The transverse-field Ising model on a polyhedron of 12 triangles and 8 quadrilaterals, at Γ = 3

With Pauli matrices on 16 sites, H = C − Γ Σ Xᵢ and C = Σ J ZᵢZⱼ over 34 bonds:
J = 1 on the path 1–2–…–16, 1–5, 1–8, 2–5, 2–8, 3–9, 3–14, 4–10, 4–12, 5–7, 5–8, 6–8, 7–10, 9–15, 11–13, 11–14, 11–15, 11–16, 12–14, 14–16
Bound the lowest energy E₀.

Bounds are rounded outwards (lower ones down, upper ones up), and the values g(b) are rounded down before they are summed. Errors come from the printed bounds.

C is least, −22, in 2 configurations, such as {1,2,4,6,7,9,11,14} down, which frustrates 1–2, 5–8, 6–7, 11–14, 12–13, 15–16. So −22 − 16×3 = −70 ≤ E₀ ≤ −48, the energy with every X = 1. Give each site half of its bonds' energy, of size at most ½Σ|J|. Xᵢ anticommutes with that, so E₀ ≥ −4×√(3² + 1.5²) − 8×√(3² + 2²) − 4×√(3² + 3²) ≥ −59.232.

No off-diagonal element is positive, so E₀ ≥ min Hψ/ψ over configurations, for any ψ > 0 (Barta). Take ψ = r^(C/2) with r = 0.8673. If flipping site i raises C by 2bᵢ, then Hψ/ψ = Σ g(bᵢ) with g(b) = −b/2 − 3×0.8673ᵇ, which is at least −4.277 at b = 6, −3.698 at 4, −3.458 at 3, −3.257 at 2, −3.102 at 1, −3 at 0, −2.96 at −1, −2.989 at −2, −3.099 at −3, −3.303 at −4, −4.049 at −6. The worst configuration at 7 of the 27 values of C:
C | configurations | down spins of the worst | Hψ/ψ
−22 | 2 | {1,2,4,6,7,9,11,14} | 8g(4) + 4g(2) + 4g(1) ≥ −55.02
−20 | 8 | {1,2,4,7,9,11,14} | 7g(4) + 5g(2) + 3g(1) + g(−1) ≥ −54.437
−18 | 28 | {2,4,7,9,11,14} | 8g(4) + 2g(2) + 2g(1) + 2g(0) + 2g(−1) ≥ −54.222
−4 | 8456 | {2,4,7,9,13} | 4g(4) + g(3) + 2g(2) + 3g(0) + 2g(−1) + g(−2) + g(−3) + 2g(−4) ≥ −52.378
4 | 6128 | {2,4,6,9} | 3g(4) + g(3) + g(2) + 3g(0) + g(−1) + 3g(−2) + 2g(−3) + 2g(−6) ≥ −53.032
14 | 648 | {5,8} | 2g(4) + 2g(1) + 2g(0) + 2g(−2) + 2g(−3) + 4g(−4) + 2g(−6) ≥ −53.086
34 | 2 | {} | 4g(−3) + 8g(−4) + 4g(−6) ≥ −55.016
The other 20 values of C give at least −54.298, so Barta's bound is E₀ ≥ −55.02.

The eigenvector certifies −50.51920 ≤ E₀ ≤ −50.51919. It has mean X ≈ 0.95, and weight ≈ 0.0018 on the 2 minima of C. Optimized Barta and Rayleigh bounds, with sizes counted after symmetry, and errors from that upper end relative to the 2.51919 that it gains below −48:
  log ψ ∝ C (1 parameter, 0.1 s): −55.013 (178%) and −50.428 (3.6%)
  a weight per bond (7 parameters, 0.2 s): −52.911 (95%) and −50.458 (2.4%)
  + ZᵢZⱼ at distance 2 (17 parameters, 0.7 s): −51.150 (25%) and −50.5150 (0.17%)
  + all ZᵢZⱼ (26 parameters, 1 s): −50.921 (16%) and −50.5182 (0.039%)
  + any function of each bᵢ (35 parameters, 2 s): −50.654 (5.4%) and −50.5189 (0.012%)
Minimizing ⟨H⟩ subject only to ⟨O†O⟩ ≥ 0 needs no enumeration. It gives −50.645 (5.0%; 82 moments) with O spanned by 1 and single Paulis, −50.645 (5.0%; 220 moments, 0.2 s) with bond ZZ too and −50.5243 (0.20%; 1741 moments, 11 s) with all bond strings.

The two simple lower bounds at other fields, each retuned, with wC shared out among the sites and the rest bounded by C's minimum:
Γ | w | anticommutation ≥ | r | Barta ≥ | E₀ ≤
0.25 | 0.1 | −25.09 | 0.563 | −23.09 | −22.24
1 | 0.4 | −34.36 | 0.734 | −29.42 | −25.73
10 | 1 | −163.80 | 0.9531 | −162.51 | −160.80